H₇⁶⁺ as a centred hexagon: a lower bound from the local energy of a combination of Slater functions

An electron moves around these fixed nuclei, with positions (x, y, z) in bohr:
  1: charge 1 at (0, 0, 0)
  2: charge 1 at (2.4, 0, 0)
  3: charge 1 at (1.2, 2.08, 0)
  4: charge 1 at (−1.2, 2.08, 0)
  5: charge 1 at (−2.4, 0, 0)
  6: charge 1 at (−1.2, −2.08, 0)
  7: charge 1 at (1.2, −2.08, 0)
E is the ground-state energy. In atomic units, without the constant repulsion between the nuclei, H = −∇²/2 + V, where V is the sum over the nuclei of −(charge)/(distance from the nucleus). Write Δ for ∇².
A variational calculation with many Gaussians gives E ≈ −3.0226 (computed). The task is to prove a lower bound without a basis set.

Terms that are alike share a coefficient, and are written as sums:
  Σ is over all the nuclei
  Σ_A is over nucleus 1
  Σ_B is over nuclei 2, 3, 4, 5, 6 and 7
  Σ_K is over the pairs (1, 2), (1, 3), (1, 4), (1, 5), (1, 6) and (1, 7), 2.4 apart
  Σ_L is over the pairs (2, 3), (2, 7), (3, 4), (4, 5), (5, 6) and (6, 7), 2.4 apart
  Σ_T is over the triples (1, 2, 3), (1, 2, 7), (1, 3, 4), (1, 4, 5), (1, 5, 6) and (1, 6, 7)
Inside a sum, a, b and d are the electron's distances from the first, second and third nucleus. So |∇a| = 1 and Δa = 2/a, and c = ∇a·∇b is the cosine of the angle between the directions to the two nuclei. Also r² = x² + y² + z².

For a positive function P, which may have cusps but no kink across a surface, the local energy of φ = P is
  W = Hφ/φ = V − ΔP/(2P).
For any state ψ, integration by parts gives ⟨ψ|H − W|ψ⟩ = ∫|∇ψ − ψ∇φ/φ|²/2 ≥ 0, so E ≥ inf W (Barta's inequality). If P is a linear combination of fixed functions, W ≥ a given bound is one linear constraint on the coefficients for each point, so the best bound comes from linear programs, and needs no integrals. Only a few constraints are active. Adding a multiple of f to P changes W at the rate ((V − W)f − Δf/2)/P. The sum of these rates, weighted by the active constraints' Lagrange multipliers, is the rate at which the best bound starts to change, so it gives the coefficient's sign. The exception is an f that outgrows P far away, as a negative coefficient would then make P negative. Limits are for ε → 0⁺. Where W diverges, the constraint is that its leading coefficient is not negative, and the rates are those of that coefficient. The rates use the printed coefficients. Multipliers and optimized values are only computed. The multipliers add up to 1, apart from those where W diverges, and negligible ones are left out. “Proved” means that P > 0 and W ≥ the bound were verified for all configurations by interval arithmetic on boxes, with 1/r as a coordinate far away, and with each pole bounded through its coefficient. Proved bounds are rounded down, and the gaps and their percentages come from the bounds and E as printed.

Far away, W tends to −k²/2 if P falls off as exp(−kr), so the bound can only approach E if k ≤ √(−2E) ≈ 2.46. Start with equal orbitals on all the nuclei, P = Σ(exp(−2.3a)). At a nucleus, W has a pole with coefficient 2.3/P minus the charge. For one nucleus of each kind:
  nucleus 1: P ≈ 1.024, coefficient 1.246
  nucleus 2: P ≈ 1.012, coefficient 1.273
No pole is negative, and E ≥ −4.46 is proved, which leaves a gap of 1.4 to the computed E. W is lowest at (0, 1.3, 0), 1.3 from nucleus 1, which is constraint (1).

Each new term comes from a scan of simple ones, with exponents and constants sized from the variational calculation. Every candidate in turn is added, with all the coefficients roughly optimized, and is set aside if that fails or makes them very large. One of the rest is picked by how close its bound comes to the computed E, with a penalty for a long formula. The other candidates shown are sampled afterwards, favouring those that gain, but leaving out any that beat it or nearly tie. Pairs of the candidates shown are tried too, though some may be skipped. A pair is kept only if it looks clearly better than those tried that include the term picked and have no tiny coefficient. The search also tries dropping a term that it added earlier. These tries are reported only when they are adopted.

Round 1. About 60 candidates are tried for a term βf, including these:
  f = Σ_K(exp(−2.3a − 1.15b)), Δf = Σ_K((−4.6/a − 2.3/b + 1.3225(5 + 4c)) exp(−2.3a − 1.15b)).
  f = Σ_K((a + b) exp(−1.15a − 1.15b)), Δf = Σ_K((2/a − 2.3(a + b)/a + 2/b − 2.3(a + b)/b − 4.6(1 + c) + 2.645(1 + c)(a + b)) exp(−1.15a − 1.15b)). It outgrows P far away, so β ≥ 0.
  f = Σ_K(ab exp(−1.15a − 1.15b)), Δf = Σ_K((2a/b + 2b/a − 2.3a(2 + c) − 2.3b(2 + c) + 2c + 2.645ab(1 + c)) exp(−1.15a − 1.15b)). It outgrows P far away, so β ≥ 0.
  f = Σ_B(exp(−2.3a)/(3 + a)), Δf = Σ_B((−4.6/(a(3 + a)) + 5.29/(3 + a) − 2/(a(3 + a)²) + 4.6/(3 + a)² + 2/(3 + a)³) exp(−2.3a)).
  f = Σ_L((a + b) exp(−1.15a − 1.15b)), Δf = Σ_L((2/a − 2.3(a + b)/a + 2/b − 2.3(a + b)/b − 4.6(1 + c) + 2.645(1 + c)(a + b)) exp(−1.15a − 1.15b)). It outgrows P far away, so β ≥ 0.
With all the coefficients optimized again:
  f | rate at (1) | best β | bound
  Σ_K(exp(−2.3a − 1.15b)) | 0.18 | 0.75 | −4.36
  Σ_K((a + b) exp(−1.15a − 1.15b)) | 4.2 | 5.2 | −3.16
  Σ_K(ab exp(−1.15a − 1.15b)) | 3.6 | 0.74 | −3.47
  Σ_B(exp(−2.3a)/(3 + a)) | −0.065 | −2.4 | −4.23
  Σ_L((a + b) exp(−1.15a − 1.15b)) | 1.9 | 1.5 | −3.94
Keep Σ_K((a + b) exp(−1.15a − 1.15b)), so that P = Σ(exp(−2.3a)) + β Σ_K((a + b) exp(−1.15a − 1.15b)).
With β = 5.1, E ≥ −3.165 is proved, which leaves a gap of 0.14.

Round 2. About 60 candidates are tried for a term γf, including these:
  f = Σ_K(exp(−2.3a − 1.15b)).
  f = Σ_B(exp(−2.3a)/(3 + a)).
  f = Σ_K((a + b)² exp(−1.15a − 1.15b)), Δf = Σ_K((4(a + b)/a − 2.3(a + b)²/a + 4(a + b)/b − 2.3(a + b)²/b + 4(1 + c) − 9.2(1 + c)(a + b) + 2.645(1 + c)(a + b)²) exp(−1.15a − 1.15b)). It outgrows P far away, so γ ≥ 0.
  f = Σ_K((a − b)² exp(−1.15a − 1.15b)), Δf = Σ_K((4(a − b)/a − 2.3(a − b)²/a − 4(a − b)/b − 2.3(a − b)²/b + 4(1 − c) + 2.645(1 + c)(a − b)²) exp(−1.15a − 1.15b)).
  f = exp(−2.3√(5 + r²)), Δf = (5.29r²/(5 + r²) + 2.3r²/((5 + r²)√(5 + r²)) − 6.9/√(5 + r²)) exp(−2.3√(5 + r²)).
  f = Σ_L(exp(−2a − 2b)), Δf = Σ_L((−4/a − 4/b + 8 + 8c) exp(−2a − 2b)).
With all the coefficients optimized again:
  f | best γ | bound
  Σ_K(exp(−2.3a − 1.15b)) | 2.3 | −3.126
  Σ_B(exp(−2.3a)/(3 + a)) | −1.7 | −3.106
  Σ_K((a + b)² exp(−1.15a − 1.15b)) | 0.16 | −3.148
  Σ_K((a − b)² exp(−1.15a − 1.15b)) | 1.5 | −3.096
  exp(−2.3√(5 + r²)) | −36 | −3.140
  Σ_L(exp(−2a − 2b)) | 1.5 | −3.157
Keep Σ_K((a − b)² exp(−1.15a − 1.15b)), so that P = Σ(exp(−2.3a)) + β Σ_K((a + b) exp(−1.15a − 1.15b)) + γ Σ_K((a − b)² exp(−1.15a − 1.15b)).
With γ = 1.5 and β = 18, E ≥ −3.097 is proved, which leaves a gap of 0.074.
At the optimum, the active constraints are:
  (1) (0, 0, 1.9), 1.9 from nucleus 1: multiplier 0.68
  (2) (0, 2.8, 0), 1.4 from nuclei 3 and 4: multiplier 0.21
  (3) (2, 0, 0), 0.40 from nucleus 2: multiplier 0.11

Round 3. About 60 candidates are tried for a term δf, including these:
  f = Σ_A(a² exp(−2.3a)), Δf = Σ_A((6 − 13.8a + 5.29a²) exp(−2.3a)). It outgrows P far away, so δ ≥ 0.
  f = Σ_K(exp(−2.3a)/(1 + b)), Δf = Σ_K((−4.6/(a(1 + b)) + 5.29/(1 + b) − 2/(b(1 + b)²) + 4.6c/(1 + b)² + 2/(1 + b)³) exp(−2.3a)).
  f = Σ_K(exp(−2.3a)/(3 + b)), Δf = Σ_K((−4.6/(a(3 + b)) + 5.29/(3 + b) − 2/(b(3 + b)²) + 4.6c/(3 + b)² + 2/(3 + b)³) exp(−2.3a)).
  f = Σ_K((a + b)² exp(−1.15a − 1.15b)). It outgrows P far away, so δ ≥ 0.
  f = Σ_A(a exp(−2.3a)), Δf = Σ_A((2/a − 9.2 + 5.29a) exp(−2.3a)).
  f = r² exp(−2.3√(5 + r²)), Δf = (6 + 5.29r⁴/(5 + r²) + 2.3r⁴/((5 + r²)√(5 + r²)) − 16.1r²/√(5 + r²)) exp(−2.3√(5 + r²)). It outgrows P far away, so δ ≥ 0.
  f = Σ_A(a³ exp(−2.3a)), Δf = Σ_A((12a − 18.4a² + 5.29a³) exp(−2.3a)). It outgrows P far away, so δ ≥ 0.
With all the coefficients optimized again:
  f | rates at (1), (2), (3) | weighted sum | best δ | bound
  Σ_A(a² exp(−2.3a)) | 0.019, −0.0016, −0.012 | 0.011 | 0.41 | −3.092
  Σ_K(exp(−2.3a)/(1 + b)) | −0.012, −0.0031, −0.0085 | −0.0097 | −1.1 | −3.095
  Σ_K(exp(−2.3a)/(3 + b)) | −0.0070, −0.0018, −0.0064 | −0.0058 | −0.61 | −3.095
  Σ_K((a + b)² exp(−1.15a − 1.15b)) | 0.13, 0.093, −0.17 | 0.089 | 0.070 | −3.091
  Σ_A(a exp(−2.3a)) | 0.0014, −0.0023, −0.0088 | −0.00050 | no gain (meaning under about 1% of what is left to gain)
  r² exp(−2.3√(5 + r²)) | 0.0029, 0.00058, −0.00079 | 0.0020 | 14 | −3.088
  Σ_A(a³ exp(−2.3a)) | 0.054, 0.0057, −0.018 | 0.036 | 1.0 | −3.090
Keep r² exp(−2.3√(5 + r²)), so that P = Σ(exp(−2.3a)) + β Σ_K((a + b) exp(−1.15a − 1.15b)) + γ Σ_K((a − b)² exp(−1.15a − 1.15b)) + δr² exp(−2.3√(5 + r²)).
With δ = 20, γ = 2 and β = 19, E ≥ −3.089 is proved, which leaves a gap of 0.066.
At the optimum, the active constraints are:
  (1) (1.8, 0, 0), 0.60 from nucleus 2: multiplier 0.73
  (2) (0, 2.8, 0), 1.4 from nuclei 3 and 4: multiplier 0.22
  (3) (1.6, 2.7, 0), 0.74 from nucleus 3: multiplier 0.05

Round 4. So far k = 2.3. Try other values in P = Σ(exp(−ka)) + β Σ_K((a + b) exp(−0.5ka − 0.5kb)) + γ Σ_K((a − b)² exp(−0.5ka − 0.5kb)) + δr² exp(−k√(5 + r²)), optimizing the coefficients for each:
  k = 1.7: −3.324
  k = 1.9: set aside (meaning that the optimization failed, or made a coefficient far larger)
  k = 2.1: −3.188
  k = 2.3: −3.088
  k = 2.4: −3.166
So k stays at 2.3.

Round 5. About 60 candidates are tried for a term ηf, including these:
  f = Σ_K(a exp(−2.3b)), Δf = Σ_K((2/a − 4.6a/b + 5.29a − 4.6c) exp(−2.3b)).
  f = Σ_T(abd exp(−0.77a − 0.77b − 0.77d)).
  f = exp(−2.3√(5 + r²)).
  f = Σ_K(exp(−3a − 3b)), Δf = Σ_K((−6/a − 6/b + 18 + 18c) exp(−3a − 3b)).
With all the coefficients optimized again:
  f | rates at (1), (2), (3) | weighted sum | best η | bound
  Σ_K(a exp(−2.3b)) | −0.11, −0.048, 0.46 | −0.068 | −0.037 | −3.085
  Σ_T(abd exp(−0.77a − 0.77b − 0.77d)) | −0.043, 0.071, 0.023 | −0.015 | no gain
  exp(−2.3√(5 + r²)) | −0.00020, −0.000078, −0.000091 | −0.00017 | −18 | −3.085
  Σ_K(exp(−3a − 3b)) | 0.00076, −0.000041, −0.000078 | 0.00054 | 13 | −3.082
Keep Σ_K(exp(−3a − 3b)), so that P = Σ(exp(−2.3a)) + β Σ_K((a + b) exp(−1.15a − 1.15b)) + γ Σ_K((a − b)² exp(−1.15a − 1.15b)) + δr² exp(−2.3√(5 + r²)) + η Σ_K(exp(−3a − 3b)).
With η = 20, δ = 30, γ = 2 and β = 19.5, E ≥ −3.084 is proved, which leaves a gap of 0.061.
At the optimum, the active constraints are:
  (1) (0, 0, 1), 1.0 from nucleus 1: multiplier 0.38
  (2) (0, 2.7, 0), 1.4 from nuclei 3 and 4: multiplier 0.36
  (3) (3.1, 0, 0), 0.70 from nucleus 2: multiplier 0.16
  (4) (1.9, 0, 0), 0.50 from nucleus 2: multiplier 0.1

Round 6. About 60 candidates are tried for a term ζf, including these:
  f = Σ_K(exp(−1.84a − 0.46b)), Δf = Σ_K((−3.68/a − 0.92/b + 0.2116(17 + 8c)) exp(−1.84a − 0.46b)).
  f = exp(−2.3√(2 + r²)), Δf = (5.29r²/(2 + r²) + 2.3r²/((2 + r²)√(2 + r²)) − 6.9/√(2 + r²)) exp(−2.3√(2 + r²)).
  f = Σ_K((a − b) exp(−2.3a)), Δf = Σ_K((2/a − 4.6(a − b)/a − 2/b + 4.6(c − 1) + 5.29(a − b)) exp(−2.3a)).
  f = Σ_K(exp(−1.15a − 1.15b)/(a + b)), Δf = Σ_K((−2.3/(a(a + b)) − 2.3/(b(a + b)) + 2.645(1 + c)/(a + b) − 2/(a(a + b)²) − 2/(b(a + b)²) + 4.6(1 + c)/(a + b)² + 4(1 + c)/(a + b)³) exp(−1.15a − 1.15b)).
  f = Σ_A(exp(−4a)), Δf = Σ_A((16 − 8/a) exp(−4a)).
  f = Σ_K(exp(−2a − 2b)), Δf = Σ_K((−4/a − 4/b + 8 + 8c) exp(−2a − 2b)).
  f = Σ_K(b exp(−2.3a)), Δf = Σ_K((2/b − 4.6b/a + 5.29b − 4.6c) exp(−2.3a)).
With all the coefficients optimized again:
  f | rates at (1), (2), (3), (4) | weighted sum | best ζ | bound
  Σ_K(exp(−1.84a − 0.46b)) | −0.013, −0.0064, −0.0050, −0.016 | −0.0096 | −1.4 | −3.076
  exp(−2.3√(2 + r²)) | 0.0017, −0.00045, −0.00035, −0.0013 | 0.00030 | 9.5 | −3.081
  Σ_K((a − b) exp(−2.3a)) | 0.14, 0.0097, 0.0039, 0.051 | 0.062 | 0.067 | −3.079
  Σ_K(exp(−1.15a − 1.15b)/(a + b)) | −0.0042, −0.0029, −0.0039, 0.011 | −0.0022 | −8.6 | −3.067
  Σ_A(exp(−4a)) | −0.010, −0.000065, −0.000017, −0.00063 | −0.0039 | −0.44 | −3.080
  Σ_K(exp(−2a − 2b)) | −0.0018, −0.0011, −0.0014, 0.0053 | −0.00077 | −24 | −3.068
  Σ_K(b exp(−2.3a)) | −0.080, −0.023, −0.015, −0.093 | −0.050 | −0.087 | −3.079
Keep Σ_K(exp(−1.15a − 1.15b)/(a + b)), so that P = Σ(exp(−2.3a)) + β Σ_K((a + b) exp(−1.15a − 1.15b)) + γ Σ_K((a − b)² exp(−1.15a − 1.15b)) + δr² exp(−2.3√(5 + r²)) + η Σ_K(exp(−3a − 3b)) + ζ Σ_K(exp(−1.15a − 1.15b)/(a + b)).
With ζ = −9, η = 170, δ = 27, γ = 2.3 and β = 21, E ≥ −3.069 is proved, which leaves a gap of 0.046.
At the optimum, the active constraints are:
  (1) (1.98, 0.44, 0), 0.61 from nucleus 2: multiplier 0.43
  (2) (0, 2.6, 0), 1.3 from nuclei 3 and 4: multiplier 0.36
  (3) (0.9, 0.5, 0), 1.0 from nucleus 1: multiplier 0.11
  (4) (2.9, 0, 0), 0.50 from nucleus 2: multiplier 0.08
  (5) (0, 0, 0.8), 0.80 from nucleus 1: multiplier 0.02

Round 7. About 55 candidates are tried for a term κf, including these:
  f = Σ_L((a + b) exp(−1.15a − 1.15b)).
  f = Σ_K((a² − b²) exp(−4a)), Δf = Σ_K((−24a + 8b²/a + 16a² − 16b² + 16bc) exp(−4a)).
  f = Σ_L(exp(−0.46a − 1.84b) + exp(−1.84a − 0.46b)), Δf = Σ_L((−0.92/a − 3.68/b + 0.2116(17 + 8c)) exp(−0.46a − 1.84b) + (−3.68/a − 0.92/b + 0.2116(17 + 8c)) exp(−1.84a − 0.46b)).
  f = Σ_T(abd exp(−0.77a − 0.77b − 0.77d)).
With all the coefficients optimized again:
  f | rates at (1), (2), (3), (4), (5) | weighted sum | best κ | bound
  Σ_L((a + b) exp(−1.15a − 1.15b)) | 0.021, 0.059, −0.0076, 0.021, −0.010 | 0.031 | 0.55 | −3.060
  Σ_K((a² − b²) exp(−4a)) | 0.014, 0.0028, 0.28, 0.00093, 0.50 | 0.048 | 0.017 | −3.066
  Σ_L(exp(−0.46a − 1.84b) + exp(−1.84a − 0.46b)) | 0.042, 0.016, −0.012, 0.074, −0.0068 | 0.028 | 0.74 | −3.057
  Σ_T(abd exp(−0.77a − 0.77b − 0.77d)) | −0.038, 0.047, 0.0043, −0.040, −0.0047 | −0.0022 | no gain
Keep Σ_L(exp(−0.46a − 1.84b) + exp(−1.84a − 0.46b)), so that P = Σ(exp(−2.3a)) + β Σ_K((a + b) exp(−1.15a − 1.15b)) + γ Σ_K((a − b)² exp(−1.15a − 1.15b)) + δr² exp(−2.3√(5 + r²)) + η Σ_K(exp(−3a − 3b)) + ζ Σ_K(exp(−1.15a − 1.15b)/(a + b)) + κ Σ_L(exp(−0.46a − 1.84b) + exp(−1.84a − 0.46b)).
With κ = 0.7, ζ = −14, η = 230, δ = 9, γ = 2.4 and β = 25.5, E ≥ −3.058 is proved, which leaves a gap of 0.035.

In all, P = Σ(exp(−2.3a)) + 25.5 Σ_K((a + b) exp(−1.15a − 1.15b)) + 2.4 Σ_K((a − b)² exp(−1.15a − 1.15b)) + 9r² exp(−2.3√(5 + r²)) + 230 Σ_K(exp(−3a − 3b)) − 14 Σ_K(exp(−1.15a − 1.15b)/(a + b)) + 0.7 Σ_L(exp(−0.46a − 1.84b) + exp(−1.84a − 0.46b))
gives E ≥ −3.058. The gap is 1.2% of the binding energy, −E.